Three spinless fermions in a lattice of five wells, in one dimension

Three spinless fermions (ħ = m = 1) move in the continuum between hard walls at x = ±5, in the potential v(x) = −cos(πx). They have the softened dipolar repulsion w(r) = 2/(r² + 1)^(3/2). E is the lowest level, and E′ the second level.

Bounds, including those on w, one-particle levels and Onsager's cost, are rounded outwards (lower ones down, upper ones up). Tabulated gaps come from the printed numbers.

The lowest one-particle levels are:
orbital | free wavenumber | energy to first order in v | certified at least
1 | (1/10)π | 0.049 + 0 | −0.055
2 | (1/5)π | 0.197 + 0 | 0.080
3 | (3/10)π | 0.444 + 0 | 0.294
4 | (2/5)π | 0.790 + 0 | 0.554
5 | (1/2)π | 1.234 − 0.500 | 0.709
6 | (3/5)π | 1.777 + 0 | 1.960
Dropping w gives E ≥ −0.055 + 0.080 + 0.294 = 0.319, and w ≥ w(10) ≥ 0.001 for each of three pairs raises that to 0.322.

Onsager: w is positive definite, so the three particles with countercharges 0.5, 0.5 and 0.5 at −3.25, 0 and 3.25 have energy ≥ 0, self-terms included. In place of their repulsion, v gains 0.5w(|x + 3.25|) + 0.5w(|x|) + 0.5w(|x − 3.25|), at a cost of ½(3 + 0.5² + 0.5² + 0.5²)w(0) + 0.5w(3.25) + 0.25w(6.5) ≤ 3.778. The new levels give E ≥ 0.490 + 0.570 + 1.004 − 3.778 = −1.714, worse than dropping w.

A preliminary trial state gives E ≤ 0.61. Bazley's inequality w ≥ P[P(w + c)⁻¹P]⁻¹P − c holds for any projection P and shift c > 0. If P keeps the orbital products with energy under the cutoff 0.61 + 3c, all others stay at or above 0.61, and a finite matrix gives the bound. Projected singly, the pairs in the orbitals (1,2,3), even or odd under exchange, would trade means for harmonic means:
pair | number | ⟨w⟩ | 1/⟨1/(w + 0.1)⟩ − 0.1
(1,2) odd | 1 | 0.393 − 0.308 ≈ 0.085 | 0.046
(1,3) odd | 1 | 0.392 − 0.258 ≈ 0.134 | 0.072
(2,3) odd | 1 | 0.321 − 0.200 ≈ 0.121 | 0.049
First order is about 0.319 + 0.085 + 0.134 + 0.121 ≈ 0.659. The cutoff 0.91 keeps four states and gives 0.531. The best trial state's main configurations in the first eight orbitals have these uncertified weights.
orbitals | energy | in that matrix's lowest state | in the best trial state
(1,2,3) | −0.055 + 0.080 + 0.294 = 0.319 | 0.9707 | 0.9198
(1,3,4) | −0.055 + 0.294 + 0.554 = 0.793 | 0.0218 | 0.0532
(1,2,5) | −0.055 + 0.080 + 0.709 = 0.734 | 0.0075 | 0.0148
(2,3,5) | 0.080 + 0.294 + 0.709 = 1.083 | left out | 0.0058
(3,4,5) | 0.294 + 0.554 + 0.709 = 1.557 | left out | 0.0027
(2,4,6) | 0.080 + 0.554 + 1.960 = 2.594 | left out | 0.0009
(1,5,6) | −0.055 + 0.709 + 1.960 = 2.614 | left out | 0.0007
all others | – | under 0.0005 | 0.0021

Rayleigh–Ritz gives upper bounds, and gaps are relative to w's effect, 0.281.
c | cutoff | states | lower | upper | gap | time
0.1 | 0.91 | 4 | 0.531 | 0.621 | 32% | 70 ms
0.5 | 2.11 | 11 | 0.580 | 0.610 | 11% | 60 ms
1 | 3.61 | 32 | 0.5967 | 0.6019 | 1.9% | 60 ms
2 | 6.61 | 84 | 0.5996 | 0.6008 | 0.43% | 70 ms
5 | 15.61 | 358 | 0.600390 | 0.600417 | 0.0096% | 0.18 s
10 | 30.61 | 1073 | 0.6004077 | 0.6004091 | 0.00050% | 1.1 s
So 0.6004077 ≤ E ≤ 0.6004091. Even without w, the enclosures of the orbital energies would leave a gap of 4.4×10⁻⁷. The trial state has ⟨Σw⟩ ≈ 0.232 and largest natural occupations 0.999, 0.995, 0.993, 0.006.

The same method encloses the other states.
state | bound without w | main orbitals and weight | lower | upper | minus E
second level | 0.579 | (1,2,4), 95% | 0.9055251 | 0.9055268 | [0.3051160, 0.3051191]
third level | 0.734 | (1,3,4), 69% | 1.1111294 | 1.1111311 | [0.5107203, 0.5107234]

Other repulsions give:
w | E | E′ − E
0.2/(r² + 1)^(3/2) | [0.35360, 0.35361] | [0.26316, 0.26319]
0.5/(r² + 1)^(3/2) | [0.40098, 0.40099] | [0.26865, 0.26867]
1/(r² + 1)^(3/2) | [0.47376, 0.47377] | [0.27909, 0.27911]
3/(r² + 1)^(3/2) | [0.70789, 0.70790] | [0.33712, 0.33715]